Density-matrix bounds for the cyanomethyl radical (H₂CCN) as the C1–C2 bond stretches, (7e, 7o)

The model geometry is planar C2v, with these bond lengths in Å: C1–C2 1.39; C2–N 1.17; C1–H1, C1–H2 1.09. Angles: C1–C2–N 180°, H1–C1–C2 120°. From there C1–C2 is set to r = 1.2, 1.39, 1.7, 2, 2.4, 2.8 and 3.5 Å, the pieces moving rigidly. At each point H is the Coulomb Hamiltonian of 7 electrons in the 7 natural orbitals of a ²B₁ CASSCF/cc-pVDZ solution, with 7 inner orbitals (6 a₁, 1 b₂) kept full. This finite model is defined by its integrals in double precision, and its lower bounds say nothing about the continuum.

Orbitals at 1.39 Å (C2v labels; main atomic weights):
1 (a₁): σ(C1–C2); C1 2p 38%, C2 2p 25%, C2 2s 25%
2 (b₂): in-plane π(C2–N); N 2p 54%, C2 2p 45%
3 (b₁): π(C1–C2, C2–N); C2 2p 49%, N 2p 41%
4 (b₁): nonbonding π; C1 2p 77%, N 2p 22%
5 (b₂): in-plane π*(C2–N); C2 2p 51%, N 2p 45%
6 (b₁): π*(C1–C2, C2–N); C2 2p 51%, N 2p 36%
7 (a₁): σ*(C1–C2); C2 2s 34%, C1 2p 28%, C1 2s 21%

E(r) is H's lowest doublet eigenvalue, in millihartree (mEh) from −131.298 hartree. The correlation energy will mean its depth below Φ, the high-spin determinant of these orbitals with most weight in that state. How do the lower bounds hold up along this path, and what do they prove about its shape?

Energy bounds are rounded outwards (lower ones down, upper ones up). The gaps and percentages that follow come from the printed numbers.

⟨H⟩ is linear in the one- and two-electron density matrices (the moments), so its minimum under conditions that every state obeys is a lower bound, here certified in interval arithmetic. The minimizing moments are called the optimum. With annihilators a, occupations n = a†a and their total N, ⟨B†B⟩ ≥ 0 for any linear combination B of monomials aa (D), a†a† (Q) or a†a (G). For aaa (T1) or a†aa (T2), the three-electron terms cancel in ⟨B†B + BB†⟩ ≥ 0. With S_z = S = 1/2, the sum rules are ⟨X(N↑ − 4)⟩ = ⟨X(N↓ − 3)⟩ = ⟨XS₊⟩ = 0 for X = 1 or a†a.

Full CI gives the trial state Ψ (²B₁), which is numerically exact, so the gaps below are the lower bounds' own slack.
r | natural occupations | weight of Φ | correlation energy | E ≤
1.2 Å | 1.99 1.94 1.93 1.00 0.07 0.06 0.01 | 0.92 | 104 | −59.132
1.39 Å | 1.98 1.93 1.93 1.00 0.07 0.07 0.02 | 0.91 | 111 | −110.991
1.7 Å | 1.96 1.93 1.93 1.00 0.07 0.07 0.04 | 0.91 | 116 | −79.844
2 Å | 1.93 1.93 1.91 1.00 0.09 0.07 0.07 | 0.88 | 128 | −22.696
2.4 Å | 1.92 1.92 1.77 1.00 0.23 0.08 0.08 | 0.80 | 156 | 38.809
2.8 Å | 1.92 1.92 1.51 1.00 0.49 0.08 0.08 | 0.64 | 204 | 71.323
3.5 Å | 1.92 1.92 1.16 1.00 0.84 0.08 0.08 | 0.42 | 292 | 85.680
At 3.5 Å, Φ is a poor reference. It may lie well above the Hartree–Fock determinant, which would make the relative gaps there look smaller.

Lower bounds, with each gap as a share of the correlation energy:
r | DQ | DQG | DQG+T1 | DQG+T1+T2
1.2 Å | −327 (258%) | −69.74 (10%) | −62.44 (3.2%) | −59.787 (0.63%)
1.39 Å | −435 (292%) | −122.58 (10%) | −114.92 (3.5%) | −111.920 (0.84%)
1.7 Å | −539 (396%) | −92.25 (11%) | −84.17 (3.7%) | −80.940 (0.94%)
2 Å | −631 (475%) | −36.30 (11%) | −27.36 (3.6%) | −23.872 (0.92%)
2.4 Å | −708 (479%) | 22.78 (10%) | 33.81 (3.2%) | 37.535 (0.82%)
2.8 Å | −750 (403%) | 54.06 (8.5%) | 66.48 (2.4%) | 69.970 (0.66%)
3.5 Å | −808 (306%) | 69.59 (5.5%) | 81.42 (1.5%) | 84.264 (0.48%)
mean seconds | 0.09 | 0.2 | 0.4 | 2.4

Next is the DQG optimum, uncertified. An eigenvalue is the least value of a condition's mean square over B with coefficients of norm 1 (– if above −10⁻⁵).
r | DQG gap | largest difference from Ψ's occupations | T1 eigenvalue | T2 eigenvalue | gap closed by T1
1.2 Å | 10.608 | 0.010 | −0.0063 | −0.012 | 69%
1.39 Å | 11.589 | 0.0098 | −0.0083 | −0.012 | 66%
1.7 Å | 12.406 | 0.012 | −0.010 | −0.014 | 65%
2 Å | 13.604 | 0.020 | −0.013 | −0.020 | 66%
2.4 Å | 16.029 | 0.041 | −0.022 | −0.035 | 69%
2.8 Å | 17.263 | 0.041 | −0.028 | −0.043 | 72%
3.5 Å | 16.09 | 0.043 | −0.024 | −0.041 | 74%

At 1.39 Å, Ψ has the leading weights |2221000⟩ 0.913, |2021200⟩ 0.019, |2211010⟩ 0.018 (digits are occupations of that point's natural orbitals, in order). The DQG optimum violates T2, for example on orbitals 2 [in-plane π(C2–N)], 3 [π(C1–C2, C2–N)], 5 [in-plane π*(C2–N)] and 6 [π*(C1–C2, C2–N)]. Take B₁ = a†₃↓a₂↓a₂↑ and B₂ = a†₆↑a₅↑a₂↑ (braces are anticommutators).
rounded mean of | Ψ | DQG
{B₁†, B₁} = n₂↑n₂↓(1−n₃↓) + (1−n₂↑)(1−n₂↓)n₃↓ = n₃↓ + n₂↑n₂↓ − n₂↑n₃↓ − n₂↓n₃↓ | 0.0492 | 0.0470
{B₂†, B₂} = n₂↑n₅↑(1−n₆↑) + (1−n₂↑)(1−n₅↑)n₆↑ | 0.0034 | −0.0010
{B₁†, B₂} = [n₂↑ + (1−n₂↑)]a†₂↓a†₆↑a₅↑a₃↓ = a†₂↓a†₆↑a₅↑a₃↓ | −0.0100 | −0.0115
The last column's −0.0010 for B₂ is already impossible, and the cross term makes it worse. For B = B₁ + 3B₂, ⟨B†B + BB†⟩ = 0.0470 − 9×0.0010 − 6×0.0115 = −0.0310, against 0.0198 in Ψ. Alone, this 2×2 block gives E ≥ −122.48, closing 0.9% of the gap.

That optimum also violates T1, for example on orbitals 1 [σ(C1–C2)], 5 [in-plane π*(C2–N)] and 7 [σ*(C1–C2)]. For B = a₇↓a₅↑a₁↓, {B†, B} = n₁↓n₅↑n₇↓ + (1−n₁↓)(1−n₅↑)(1−n₇↓) = 1 − n₁↓ − n₅↑ − n₇↓ + n₁↓n₅↑ + n₁↓n₇↓ + n₅↑n₇↓ has the mean 0.002 in Ψ, but −0.003 in that optimum. Alone, this inequality gives E ≥ −122.54, closing 0.3% of the gap.

At 2.8 Å, where the DQG gap is largest in mEh, Ψ has the leading weights |2221000⟩ 0.635, |2201200⟩ 0.163, |2211100⟩ 0.111. The DQG optimum violates T2, for example on orbitals 4 [C1 2pπ] and 6 [in-plane π*(C2–N)]. For B = a†₆↑a₄↓a₄↑, {B†, B} = n₄↑n₄↓(1−n₆↑) + (1−n₄↑)(1−n₄↓)n₆↑ = n₆↑ + n₄↑n₄↓ − n₄↑n₆↑ − n₄↓n₆↑ has the rounded mean 0.000 in Ψ, but −0.012 in that optimum. Alone, this inequality gives E ≥ 54.13, closing 0.4% of the gap.

That optimum also violates T1, for example on orbitals 1 [in-plane π(C2–N)] and 4 [C1 2pπ]. For B = a₄↓a₄↑a₁↓, {B†, B} = n₁↓n₄↑n₄↓ + (1−n₁↓)(1−n₄↑)(1−n₄↓) = 1 − n₁↓ − n₄↑ − n₄↓ + n₁↓n₄↑ + n₁↓n₄↓ + n₄↑n₄↓ has the rounded mean 0.000 in Ψ, but −0.013 in that optimum. Alone, this inequality gives E ≥ 54.10, closing 0.2% of the gap.

At 3.5 Å, Ψ has the leading weights |2221000⟩ 0.424, |2201200⟩ 0.271, |2211100⟩ 0.209. The DQG optimum violates T2, for example on orbitals 4 [C1 2pπ] and 6 [in-plane π*(C2–N)]. For B = a†₆↑a₄↓a₄↑, {B†, B} = n₄↑n₄↓(1−n₆↑) + (1−n₄↑)(1−n₄↓)n₆↑ = n₆↑ + n₄↑n₄↓ − n₄↑n₆↑ − n₄↓n₆↑ has the rounded mean 0.000 in Ψ, but −0.011 in that optimum. Alone, this inequality, the better of two tried, gives E ≥ 69.65, closing 0.4% of the gap.

One point's lower bound and another's upper bound enclose E(3.5 Å) − E(1.39 Å), which the trial energies put at 196.671.
conditions | at least | at most | width over that
DQG | 69.59 − (−110.991) = 180.581 | 85.680 − (−122.58) = 208.26 | 14%
DQG+T1 | 81.42 − (−110.991) = 192.411 | 85.680 − (−114.92) = 200.6 | 4.2%
DQG+T1+T2 | 84.264 − (−110.991) = 195.255 | 85.680 − (−111.920) = 197.6 | 1.2%
DQG proves that 1.39 Å is the lowest of these points in this orbital space, whereas DQ cannot rule out 1.2 Å, 1.7 Å, 2 Å, 2.4 Å, 2.8 Å or 3.5 Å.